Is the CCSD density matrix that of any state? Bromophosphaethyne (BrCP) with C–Br at 3.6 Å, (6e, 6o)

The model geometry is linear, with these bond lengths in Å: C–P 1.55; C–Br 1.78. From there C–Br is set to 3.6 Å, the pieces moving rigidly. H is the Coulomb Hamiltonian of 6 electrons in the 6 natural orbitals of a ¹A₁ CASSCF/def2-SVP solution, with 25 inner orbitals (14 a₁, 1 a₂, 5 b₁, 5 b₂) kept full. This finite model is defined by its integrals in double precision, and its lower bounds say nothing about the continuum.

Orbitals (C2v labels; main atomic weights):
1 (b₁), 2 (b₂): π(C–P); P 3p 50%, C 2p 49%
3 (a₁): σ(C–Br); Br 4p 51%, C 2p 33%
4 (a₁): σ*(C–Br); Br 4p 49%, C 2p 33%
5 (b₁), 6 (b₂): π*(C–P); C 2p 50%, P 3p 50%

The determinant Φ with occupations |222000⟩ lies at −2950.2439 hartree. E is H's lowest singlet eigenvalue, in millihartree (mEh) from there, and −E will be called the correlation energy. Which positivity conditions do the CCSD moments break, and does that take the CCSD energy below E?

Energy bounds are rounded outwards (lower ones down, upper ones up), and the Hartree–Fock, MP2, CCSD and CCSD(T) energies towards E. The bounds' gaps, and the percentages that follow, come from the printed numbers.

⟨H⟩ is linear in the one- and two-electron density matrices (the moments), so its minimum under conditions that every state obeys is a lower bound, here certified in interval arithmetic. The minimizing moments are called the optimum. With annihilators a, occupations n = a†a and their total N, ⟨B†B⟩ ≥ 0 for any linear combination B of monomials aa (D), a†a† (Q) or a†a (G). For aaa (T1) or a†aa (T2), the three-electron terms cancel in ⟨B†B + BB†⟩ ≥ 0. The moments are spin-invariant, and obey the sum rules ⟨X(N − 6)⟩ = ⟨XS_z⟩ = 0 for X = 1 or a†a.

Full CI (55 ¹A₁ functions) gives a state Ψ with the leading weights |222000⟩ 0.547, |220200⟩ 0.319, |121110⟩ 0.022, |211101⟩ 0.022, |112011⟩ 0.017, |022020⟩ 0.017. Ψ proves E ≤ −228.895 and is numerically exact, so a lower bound's gap to that is its own slack. MP2, CCSD (iterated from the CISD amplitudes) and CCSD(T) are floating-point values for the same H, on the restricted Hartree–Fock solution that Φ relaxes to. Its HOMO–LUMO gap is 0.22 hartree. In mEh from Φ, it lies at −0.247, MP2 at −170.998, CCSD at −231.044 and CCSD(T) at −231.353.

The CCSD moments are symmetrized matrix elements between its left (Λ) and right states. They obey the sum rules and give its energy, but since the two states differ, squares need not be positive. Like the optima, they are uncertified. In this selection, n with no arrow counts both spins, and S is an orbital's spin.
rounded mean of | Ψ | CCSD | DQG+T1+T2 | DQG
n₁, n₂ | 1.883 | 1.862 | 1.879 | 1.854
n₃ | 1.249 | 1.198 | 1.248 | 1.268
n₄ | 0.751 | 0.802 | 0.752 | 0.762
n₅, n₆ | 0.117 | 0.138 | 0.121 | 0.131
a†₄↑a†₄↓a₃↓a₃↑ | −0.460 | −0.452 | −0.459 | −0.465
a†₅↑a†₅↓a₁↓a₁↑ | −0.170 | −0.178 | −0.171 | −0.195
a†₆↑a†₆↓a₁↓a₁↑ | −0.021 | −0.018 | −0.019 | −0.026
S₁·S₂ | −0.014 | −0.019 | −0.015 | −0.027
S₁·S₃ | −0.013 | −0.022 | −0.014 | −0.006

An eigenvalue is the least value of a condition's mean square over B with coefficients of norm 1. For the CCSD moments:
condition | eigenvalue | its operator B
D | −0.0095 | 0.68 a₅↓a₄↑ − 0.68 a₅↑a₄↓ − 0.18 a₃↓a₁↑ + 0.18 a₃↑a₁↓
Q | −0.0094 | 0.68 a†₁↑a†₃↓ − 0.68 a†₁↓a†₃↑ − 0.18 a†₄↑a†₅↓ + 0.18 a†₄↓a†₅↑
G | −0.014 | 0.49 a†₁↑a₄↑ + 0.49 a†₁↓a₄↓ + 0.48 a†₃↑a₅↑ + 0.48 a†₃↓a₅↓ − 0.14 a†₅↑a₃↑ + …
T1 | −0.0046 | 0.55 a₅↑a₃↓a₁↑ + 0.55 a₆↑a₃↓a₂↑ − 0.32 a₅↓a₃↑a₁↑ − 0.32 a₆↓a₃↑a₂↑ − 0.23 a₅↑a₃↑a₁↓ + …
T2 | −0.037 | 0.56 a†₃↓a₄↓a₄↑ − 0.43 n₄↑a₃↑ − 0.42 n₄↓a₃↑ + 0.29 n₃↓a₃↑ − 0.21 n₅↓a₃↑ + …

CCSD violates D, for example on orbitals 3 [σ(C–Br)] and 4 [σ*(C–Br)]. Take B₁ = a₃↓a₃↑ and B₂ = a₄↓a₄↑.
rounded mean of | Ψ | CCSD
B₁†B₁ = n₃↑n₃↓ | 0.601 | 0.556
B₂†B₂ = n₄↑n₄↓ | 0.353 | 0.358
B₁†B₂ = a†₃↑a†₃↓a₄↓a₄↑ | −0.460 | −0.452
In the last column the cross term's size exceeds the Cauchy–Schwarz limit √(0.556×0.358) = 0.446. For B = 3B₁ + 4B₂, ⟨B†B⟩ = 9×0.556 + 16×0.358 − 24×0.452 = −0.116, against 0.017 in Ψ.

CCSD violates Q, for example on orbitals 3 [σ(C–Br)] and 4 [σ*(C–Br)]. Take B₁ = a†₄↑a†₄↓ and B₂ = a†₃↑a†₃↓.
rounded mean of | Ψ | CCSD
B₁†B₁ = (1−n₄↑)(1−n₄↓) = 1 − n₄↑ − n₄↓ + n₄↑n₄↓ | 0.601 | 0.556
B₂†B₂ = (1−n₃↑)(1−n₃↓) = 1 − n₃↑ − n₃↓ + n₃↑n₃↓ | 0.353 | 0.358
B₁†B₂ = a₄↓a₄↑a†₃↑a†₃↓ = a†₃↑a†₃↓a₄↓a₄↑ | −0.460 | −0.452
In the last column the cross term's size exceeds the Cauchy–Schwarz limit √(0.556×0.358) = 0.446. For B = 3B₁ + 4B₂, ⟨B†B⟩ = 9×0.556 + 16×0.358 − 24×0.452 = −0.116, against 0.017 in Ψ.

CCSD violates G, for example on orbitals 1 [π(C–P)], 3 [σ(C–Br)], 4 [σ*(C–Br)] and 5 [π*(C–P)]. Take B₁ = a†₅↓a₃↓ and B₂ = a†₁↑a₄↑.
rounded mean of | Ψ | CCSD
B₁†B₁ = n₃↓(1−n₅↓) = n₃↓ − n₃↓n₅↓ | 0.5930 | 0.5479
B₂†B₂ = (1−n₁↑)n₄↑ = n₄↑ − n₁↑n₄↑ | 0.0269 | 0.0178
B₁†B₂ = a†₃↓a₅↓a†₁↑a₄↑ = a†₁↑a†₃↓a₅↓a₄↑ | 0.0780 | 0.1054
In the last column the cross term's size exceeds the Cauchy–Schwarz limit √(0.5479×0.0178) = 0.0988. For B = B₁ − 5B₂, ⟨B†B⟩ = 0.5479 + 25×0.0178 − 10×0.1054 = −0.0611, against 0.4855 in Ψ.

CCSD violates T1, for example on orbitals 1 [π(C–P)], 3 [σ(C–Br)] and 4 [σ*(C–Br)]. Take B₁ = a₄↑a₃↓a₁↑ and B₂ = a₄↓a₃↑a₁↑ (braces are anticommutators).
rounded mean of | Ψ | CCSD
{B₁†, B₁} = n₁↑n₃↓n₄↑ + (1−n₁↑)(1−n₃↓)(1−n₄↑) = 1 − n₁↑ − n₃↓ − n₄↑ + n₁↑n₃↓ + n₁↑n₄↑ + n₃↓n₄↑ | 0.0092 | 0.0141
{B₂†, B₂} = n₁↑n₃↑n₄↓ + (1−n₁↑)(1−n₃↑)(1−n₄↓) | 0.0065 | 0.0138
{B₁†, B₂} = [n₁↑ + (1−n₁↑)]a†₃↓a†₄↑a₄↓a₃↑ = a†₃↓a†₄↑a₄↓a₃↑ | 0.0073 | 0.0148
In the last column the cross term's size exceeds the Cauchy–Schwarz limit √(0.0141×0.0138) = 0.0139. For B = B₁ − B₂, ⟨B†B + BB†⟩ = 0.0141 + 0.0138 − 2×0.0148 = −0.0017, against 0.0011 in Ψ.

CCSD violates T2, for example on orbitals 1 [π(C–P)], 3 [σ(C–Br)] and 4 [σ*(C–Br)]. Take B₁ = n₁↑a₃↑, B₂ = a†₃↓a₄↓a₄↑, B₃ = n₄↑a₃↑ and B₄ = n₄↓a₃↑, with {B₁†, B₂} = 0.
rounded mean of | Ψ | CCSD
{B₁†, B₁} = n₁↑n₃↑ + n₁↑(1−n₃↑) = n₁↑ | 0.9416 | 0.9312
{B₂†, B₂} = (1−n₃↓)n₄↑n₄↓ + n₃↓(1−n₄↑)(1−n₄↓) | 0.9540 | 0.9145
{B₃†, B₃} = n₃↑n₄↑ + (1−n₃↑)n₄↑ | 0.3756 | 0.4010
{B₄†, B₄} = n₃↑n₄↓ + (1−n₃↑)n₄↓ | 0.3756 | 0.4010
{B₁†, B₃} = n₁↑n₃↑n₄↑ + n₁↑(1−n₃↑)n₄↑ = n₁↑n₄↑ | 0.3487 | 0.3832
{B₁†, B₄} = n₁↑n₃↑n₄↓ + n₁↑(1−n₃↑)n₄↓ = n₁↑n₄↓ | 0.3549 | 0.3975
{B₂†, B₃} = a†₄↑a₄↑a₃↑a†₄↑a†₄↓a₃↓ = −a†₄↑a†₄↓a₃↓a₃↑ | 0.4605 | 0.4519
{B₂†, B₄} = a†₄↓a₄↓a₃↑a†₄↑a†₄↓a₃↓ = −a†₄↑a†₄↓a₃↓a₃↑ | 0.4605 | 0.4519
{B₃†, B₄} = n₃↑n₄↑n₄↓ + (1−n₃↑)n₄↑n₄↓ = n₄↑n₄↓ | 0.3526 | 0.3582
For B = 4B₁ + 4B₂ − 4B₃ − 5B₄, the last column gives ⟨B†B + BB†⟩ = 16×0.9312 + 16×0.9145 + 16×0.4010 + 25×0.4010 − 32×0.3832 − 40×0.3975 − 32×0.4519 − 40×0.4519 + 40×0.3582 = −0.3990, against 1.3228 in Ψ.

The lower bounds L are:
conditions | L | gap over −E | seconds
DQ | −791.442 | 246% | 0.03
DQG | −241.465 | 5.5% | 0.08
DQG+T1 | −232.740 | 1.7% | 0.1
DQG+T1+T2 | −230.332 | 0.63% | 0.3
Each comes with an identity ⟨H⟩ − L = a sum of squares, which holds for any moments that obey the sum rules. Split by condition, the certificates found give, in mEh:
certificate | moments | D | Q | G | T1 | T2 | rounding | ⟨H⟩ − L
DQ | Ψ | 308.262 | 254.283 | – | – | – | 0.002 | 562.547
DQ | CCSD | 306.038 | 254.358 | – | – | – | 0.002 | 560.398
DQG | Ψ | 3.630 | 1.383 | 7.556 | – | – | 0.001 | 12.570
DQG | CCSD | 4.133 | −1.091 | 7.379 | – | – | 0.000 | 10.421
DQG+T1 | Ψ | 0.425 | 0.120 | 2.982 | 0.318 | – | 0.000 | 3.845
DQG+T1 | CCSD | −0.741 | −1.735 | 4.095 | 0.077 | – | 0.000 | 1.696
DQG+T1+T2 | Ψ | 0.032 | 0.054 | 0.692 | 0.001 | 0.656 | 0.002 | 1.437
DQG+T1+T2 | CCSD | −0.170 | −1.185 | 1.910 | 0.002 | −1.271 | 0.002 | −0.712

Only DQG+T1+T2 shows that CCSD is below E, and puts it at least 0.712 mEh below (about 0.31% of −E). The most negative term of the DQG+T1+T2 certificate is from T2. Only DQG+T1+T2 shows that CCSD(T) is below E, and puts it at least 1.021 mEh below (about 0.45% of −E). MP2 is at least 57.897 mEh above E (about 25% of −E).